The anatomy of a DQG certificate for FSiC⁻, (4e, 4o)

The model geometry is Cs, with these bond lengths in Å: Si–C 1.71; Si–F 1.69. Angle: F–Si–C 143°. H is the Coulomb Hamiltonian of 4 electrons in the 4 natural orbitals of a ¹A′ CASSCF/cc-pVTZ solution, with 13 inner orbitals (11 a′, 2 a″) kept full. This finite model is defined by its integrals in double precision, and its lower bounds say nothing about the continuum.

Orbitals (Cs labels; main atomic weights):
1 (a″): π(Si–C); C 2p 50%, Si 3p 48%
2 (a′): mixed; Si 3p 34%, Si 3s 28%, C 2p 25%
3 (a′): mixed; C 2p 60%, Si 3p 21%
4 (a″): π*(Si–C); C 2p 48%, Si 3p 47%

The determinant Φ with occupations |2200⟩ lies at −426.1398 hartree. E is H's lowest singlet eigenvalue, in millihartree (mEh) from there, and −E will be called the correlation energy. Which spin and symmetry blocks of the D, Q and G conditions carry the lower bound, and which squares hold its slack?

Energy bounds are rounded outwards (lower ones down, upper ones up). The gaps and percentages that follow come from the printed numbers, except the channels' shares in Φ and Ψ, which are rounded to add up to 100%.

⟨H⟩ is linear in the one- and two-electron density matrices (the moments), so its minimum under conditions that every state obeys is a lower bound, here certified in interval arithmetic. The minimizing moments are called the optimum. With annihilators a, occupations n = a†a and their total N, ⟨B†B⟩ ≥ 0 for any linear combination B of monomials aa (D), a†a† (Q) or a†a (G). For aaa (T1) or a†aa (T2), the three-electron terms cancel in ⟨B†B + BB†⟩ ≥ 0. T2′ is ⟨B†B + CC†⟩ ≥ 0, where C is of type a†aa and B adds single annihilators to it. The moments are spin-invariant, and obey the sum rules ⟨X(N − 4)⟩ = ⟨XS_z⟩ = 0 for X = 1 or a†a. So the 4 electrons form 3 singlet and 3 triplet pairs, as do the 4 holes. The singlet operators are P(p,q) = (a_p↑a_q↓ + a_q↑a_p↓)/√2, P(p,p) = a_p↑a_p↓ and C(p,q) = (a†_p↑a_q↑ + a†_p↓a_q↓)/√2, and the triplets are represented by R(p,q) = a_p↑a_q↑ and M(p,q) = a†_p↑a_q↓. Each condition thus splits into a singlet and a triplet channel, which are matrices with a row for each operator.

Full CI (12 ¹A′ functions) gives a state Ψ with the leading weights |2200⟩ 0.862, |2020⟩ 0.051, |1111⟩ 0.044, |0202⟩ 0.028, |0022⟩ 0.0067, |2002⟩ 0.0046 and occupations 1.880, 1.830, 0.167, 0.123. Ψ proves E ≤ −83.297 and is numerically exact, so a lower bound's gap to that is its own slack. DQG gives E ≥ −88.98 in 0.04 s, a gap of 5.683 mEh, or 6.8% of the correlation energy.

The multipliers found write H − L = Σ w B†B, with L the bound and w ≥ 0 in mEh, up to the sum rules and the spin average. So in Φ the squares add up to −L = 88.98 mEh. These are the largest, with the leading terms of each normalized B (all such details are uncertified).
block | terms of B that annihilate Φ | its other terms | w | ⟨B†B⟩ in Φ | product
G singlet A′ | 0.66 C(1,4) + 0.64 C(2,3) + … | 0.28 C(3,2) + 0.24 C(4,1) + 0.07 C(2,2) − 0.06 C(1,1) | 472 | 0.14 | 66.1
G triplet A′ | 0.64 M(1,4) + 0.64 M(2,3) − 0.24 M(2,2) + … | −0.22 M(3,2) − 0.18 M(4,1) | 106 | 0.082 | 8.69
D singlet A′ | 0.77 P(4,4) + 0.55 P(3,3) + 0.15 P(1,4) + … | 0.22 P(2,2) + 0.17 P(1,1) | 80.9 | 0.075 | 6.07
Q singlet A′ | 0.72 P†(2,2) + 0.45 P†(1,1) + 0.40 P†(2,3) + … | 0.20 P†(3,3) + 0.16 P†(4,4) | 77.1 | 0.063 | 4.86
That is 96% of the sum.

In Ψ they add up to the gap, and the bound would be exact if every B annihilated Ψ. These are the largest there.
block | terms of B that annihilate Φ | its other terms | w | ⟨B†B⟩ in Ψ | product
G singlet A′ | 0.66 C(1,4) + 0.64 C(2,3) + … | 0.28 C(3,2) + 0.24 C(4,1) + 0.07 C(2,2) − 0.06 C(1,1) | 472 | 0.0035 | 1.65
G singlet A″ | 0.94 C(2,4) + 0.26 C(1,3) − 0.14 C(1,2) + … | 0.11 C(4,2) + 0.04 C(3,1) | 176 | 0.0058 | 1.02
G singlet A′ | 0.61 C(2,3) − 0.56 C(1,4) − 0.26 C(3,3) + … | −0.30 C(2,2) + 0.30 C(1,1) + … | 78.6 | 0.011 | 0.865
G triplet A″ | 0.70 M(2,4) − 0.41 M(3,4) − 0.36 M(2,1) + … | −0.11 M(3,1) − 0.04 M(4,2) | 93.4 | 0.0077 | 0.719
That is 75% of the sum.

Each channel's share of those two sums, over all its squares before rounding, and the bound without it:
channel | rows | in Φ | in Ψ | E ≥ without it | factor on the gap
D singlet | 10 | 8% | 4% | −90.83 | ×1.33
D triplet | 6 | < 1% | < 1% | −88.98 | ×1.00
Q singlet | 10 | 6% | 4% | −90.74 | ×1.31
Q triplet | 6 | < 1% | < 1% | −88.98 | ×1.00
G singlet | 16 | 75% | 76% | −274.3 | ×33.6
G triplet | 16 | 11% | 16% | −91.22 | ×1.39

Without the G singlet, the optimum violates G, for example on orbitals 1 [π(Si–C)], 2, 3 [mixed] and 4 [π*(Si–C)]. Take B₁ = a†₃↑a₂↑, B₂ = a†₁↑a₄↑ and B₃ = a†₁↓a₄↓.
rounded mean of | Ψ | optimum
B₁†B₁ = n₂↑(1−n₃↑) = n₂↑ − n₂↑n₃↑ | 0.905 | 0.793
B₂†B₂ = (1−n₁↑)n₄↑ = n₄↑ − n₁↑n₄↑ | 0.050 | 0.204
B₃†B₃ = (1−n₁↓)n₄↓ = n₄↓ − n₁↓n₄↓ | 0.050 | 0.204
B₁†B₂ = a†₂↑a₃↑a†₁↑a₄↑ = −a†₁↑a†₂↑a₄↑a₃↑ | −0.037 | −0.402
B₁†B₃ = a†₂↑a₃↑a†₁↓a₄↓ = −a†₁↓a†₂↑a₄↓a₃↑ | −0.119 | −0.402
B₂†B₃ = a†₄↑a₁↑a†₁↓a₄↓ = −a†₁↓a†₄↑a₄↓a₁↑ | 0.009 | 0.001
For B = B₁ + B₂ + B₃, the last column gives ⟨B†B⟩ = 0.793 + 0.204 + 0.204 − 2×0.402 − 2×0.402 + 2×0.001 = −0.405, against 0.711 in Ψ.

Without the G triplet, the optimum violates G, for example on orbitals 2 [mixed] and 4 [π*(Si–C)]. Take B₁ = a†₄↑a₄↓ and B₂ = a†₂↑a₂↓.
rounded mean of | Ψ | optimum
B₁†B₁ = (1−n₄↑)n₄↓ = n₄↓ − n₄↑n₄↓ | 0.022 | 0.007
B₂†B₂ = (1−n₂↑)n₂↓ = n₂↓ − n₂↑n₂↓ | 0.022 | 0.005
B₁†B₂ = a†₄↓a₄↑a†₂↑a₂↓ = a†₂↑a†₄↓a₄↑a₂↓ | 0.006 | 0.016
In the last column the cross term's size exceeds the Cauchy–Schwarz limit √(0.007×0.005) = 0.006. For B = B₁ − B₂, ⟨B†B⟩ = 0.007 + 0.005 − 2×0.016 = −0.020, against 0.032 in Ψ.

Without the D singlet, the optimum violates D, for example on orbitals 1 [π(Si–C)] and 4 [π*(Si–C)]. Take B₁ = a₁↓a₁↑ and B₂ = a₄↓a₄↑.
rounded mean of | Ψ | optimum
B₁†B₁ = n₁↑n₁↓ | 0.918 | 0.909
B₂†B₂ = n₄↑n₄↓ | 0.039 | 0.032
B₁†B₂ = a†₁↑a†₁↓a₄↓a₄↑ | −0.173 | −0.204
In the last column the cross term's size exceeds the Cauchy–Schwarz limit √(0.909×0.032) = 0.171. For B = B₁ + 4B₂, ⟨B†B⟩ = 0.909 + 16×0.032 − 8×0.204 = −0.211, against 0.158 in Ψ.

Without the Q singlet, the optimum violates Q, for example on orbitals 1 [π(Si–C)] and 4 [π*(Si–C)]. Take B₁ = a†₄↑a†₄↓ and B₂ = a†₁↑a†₁↓.
rounded mean of | Ψ | optimum
B₁†B₁ = (1−n₄↑)(1−n₄↓) = 1 − n₄↑ − n₄↓ + n₄↑n₄↓ | 0.916 | 0.914
B₂†B₂ = (1−n₁↑)(1−n₁↓) = 1 − n₁↑ − n₁↓ + n₁↑n₁↓ | 0.038 | 0.034
B₁†B₂ = a₄↓a₄↑a†₁↑a†₁↓ = a†₁↑a†₁↓a₄↓a₄↑ | −0.173 | −0.209
In the last column the cross term's size exceeds the Cauchy–Schwarz limit √(0.914×0.034) = 0.176. For B = B₁ + 4B₂, ⟨B†B⟩ = 0.914 + 16×0.034 − 8×0.209 = −0.214, against 0.140 in Ψ.

Dropping a single symmetry block of G gives these lower bounds, and factors on the gap.
symmetry | rows | singlet | triplet
A′ | 8 | −274.3 (×33.6) | −91.19 (×1.39)
A″ | 8 | −93.99 (×1.88) | −89.32 (×1.06)

Adding three-index channels to DQG, one at a time:
added | rows | E ≥ | gap closed | seconds
T1 doublet | 20 | −85.131 | 68% | 0.04
T1 quartet | 4 | −88.98 | 0% | 0.03
T2′ doublet | 68 | −84.054 | 87% | 0.06
T2′ quartet | 24 | −85.131 | 68% | 0.04
all four | 116 | −84.039 | 87% | 0.08